Error bounds on the occupation of π₄ in NHCHCHCHCHNH

C₄H₆N₂ is the planar all-trans zigzag NH–CH–CH–CH–CH–NH, numbered 1 to 6 in that order. Its chain bonds lie in the yz plane at ±30° to +y, with the even atoms towards +z, and all its angles are 120°, with the zigzag continued by the H on N1 and the H on N6. Its bonds, and their symmetric copies, are N1–C2 = 1.28, C2–C3 = 1.46, C3–C4 = 1.36, N–H = 1.01 and C–H = 1.09 Å. Ĥ is the Coulomb Hamiltonian of 6 π electrons (38 more are frozen) in 6 orbitals: π₁² π₂² π₃² of Hartree–Fock (RHF) in cc-pVDZ, and the 3 virtual π combinations closest to the STO-3G space. Its rounded integrals define a finite-basis problem, not the continuum one. Energies are in mEh, with totals counted from E(RHF) = −263.825 Eh. The Fock levels are π₁ −500 (19% each on C3 and C4), π₂ −455 (26% each on N1 and N6), π₃ −342 (28% each on C3 and C4), π₄ 148 (21% each on C3 and C4), π₅ 289 (29% each on C2 and C5) and π₆ 392 (27% each on C3 and C4). Percentages are uncertified weights of orbitals on atoms and, below, of vectors in excitations i → a of the RHF determinant (only the largest are listed).

ψ is the lowest of 92 ¹Ag states (in C₂h), and A is the occupation of π₄, the number of electrons in that orbital. Operators are projected on these states. Enclose ⟨A⟩ in ψ from the means E, a and standard deviations σ, Δ of Ĥ, A in trial states φ: Ritz vectors in the Hartree–Fock determinant's Krylov spaces. A sharp floor under the second level may be used. Bounds are rounded outwards. Widths are taken from the printed bounds; other table entries, intermediate steps and diagnostics use unrounded values.

As an exception, ratios quoted in the text come from the printed numbers. Bounds on sin θ are rounded up, and the worst-case cos θ down.

The one-electron matrix of A has the rounded eigenvalues 0 (×5), 1. Filling the unrounded ones from either end with 3 pairs gives A₋ = 0 ≤ A ≤ A₊ = 2. The determinant is an eigenstate of A, with Δ = 0, and its σ² = 251² is 14% π₁ π₃ → π₄ π₆, 11% π₁ π₂ → π₄ π₅ and 11% π₂ π₃ → π₄ π₅. The second ¹Ag level (24% π₃² → π₄²), rounded down, is β = 224. A verified Cholesky factorization of Ĥ − β plus a rank-one term proves that only ψ lies below it (this step needs the whole matrix, and is not timed below).

Write ψ = φ cos θ + χ sin θ, with χ ⊥ φ. Any admixture of levels above β adds to the spread of φ's energy, so (Temple, Eckart) tan θ ≤ σ/(β − E), which for Krylov 2 is 100.8/(224 + 75.4): at worst, sin θ = 0.320 and cos θ = 0.9474. If B ⪰ 0 has mean b in φ, Cauchy–Schwarz gives ⟨B⟩ ≥ ⟨ψ|B|φ⟩²/b ≥ (b cos θ − Δ sin θ)²/b for a positive bracket (Weinhold). Here a = 0.065 and Δ = 0.3027. For B = A the bracket is 0.065×0.9474 − 0.3027×0.320 = −0.035, which adds nothing to A₋. For B = 2 − A the bracket is 1.935×0.9474 − 0.3027×0.320 = 1.736, so ⟨A⟩ ≤ 2 − 1.736²/1.935 ≈ 0.45.

The same steps for each trial state, with the milliseconds taken to find it, give:
φ | dimension | ms | E | σ | a | Δ | sin θ ≤ | lower | upper
RHF | 1 | <0.1 | 0.0 | 251 | 0.000 | 0 | 0.746 | A₋ | 1.12
Krylov 2 | 2 | 0.1 | −75.4 | 101 | 0.065 | 0.303 | 0.320 | A₋ | 0.45
Krylov 4 | 4 | 0.2 | −84.4 | 21.6 | 0.108 | 0.392 | 0.0701 | 0.05 | 0.18
Krylov 6 | 6 | 0.3 | −84.8 | 5.34 | 0.114 | 0.406 | 0.0173 | 0.100 | 0.129
Krylov 8 | 8 | 0.3 | −84.9 | 1.86 | 0.1146 | 0.406 | 0.00604 | 0.1097 | 0.1196
Krylov 12 | 12 | 0.4 | −84.9 | 0.0961 | 0.11515 | 0.407 | 0.000312 | 0.11489 | 0.11540

The width at Krylov 12 is 0.44% of 0.115, the distance from RHF's 0 to the uncertified true 0.115.

Diagonalization (uncertified) gives E₀ = −84.86 and ⟨A⟩ = 0.115152, and locates the slack. For some of the trial states, the table compares the bound on sin θ that an exact E₀ would allow with the true value, and then shows what the error χ is made of and how much it changes ⟨A⟩:
φ | E − E₀ | Eckart's √((E − E₀)/(β − E₀)) | true sin θ | χ | cosine of χ and (A − a)φ | linear term, sin 2θ ⟨χ, Aφ⟩ | ⟨A⟩ − a
Krylov 2 | 9.4 | 0.18 | 0.11 | 57% doubles | 0.51 | 0.034 | 0.050
Krylov 4 | 0.48 | 0.040 | 0.029 | 70% doubles | 0.26 | 0.0059 | 0.0071
Krylov 6 | 0.035 | 0.011 | 0.0088 | 47% singles | 0.093 | 0.00066 | 0.00073
Krylov 8 | 0.0039 | 0.0036 | 0.0028 | 56% singles | 0.24 | 0.00053 | 0.00053

At Krylov 4, the bound on sin θ is 2.4 times the truth: it allows for an error only 309 above E₀, while the root-mean-square excitation is 735.

With Krylov 12's sin θ ≤ 0.000312, other observables are bounded too:
observable | range | RHF | a | Δ | lower | upper
electron repulsion, Σ1/r_ij over pairs of the 6 active electrons (in Eh) | [3.23, 5.52] | 3.5221 | 3.37949 | 0.211 | 3.37935 | 3.37963
quadrupole moment Θ_xx, ½Σq(3x² − r²) over all charges q, about the centre of nuclear charge (in ea₀²) | [−34.2, 26.9] | −3.0694 | −3.6102 | 7.78 | −3.6151 | −3.6053

Varying C2–C3, with new orbitals, Krylov 12 gives:
C2–C3 | β − E | σ | sin θ ≤ | range | a | Δ | lower | upper
1.30 Å | 261 | 0.162 | 0.000620 | [0, 2] | 0.1517 | 0.478 | 0.1511 | 0.1524
1.46 Å | 309 | 0.0961 | 0.000312 | [0, 2] | 0.11515 | 0.407 | 0.11489 | 0.11540
1.60 Å | 346 | 0.0634 | 0.000184 | [0, 2] | 0.10120 | 0.376 | 0.10106 | 0.10134
1.80 Å | 383 | 0.0294 | 7.67×10⁻⁵ | [0, 2] | 0.09168 | 0.352 | 0.09162 | 0.09174

So ⟨A⟩ falls at each step from 1.30 Å to 1.80 Å.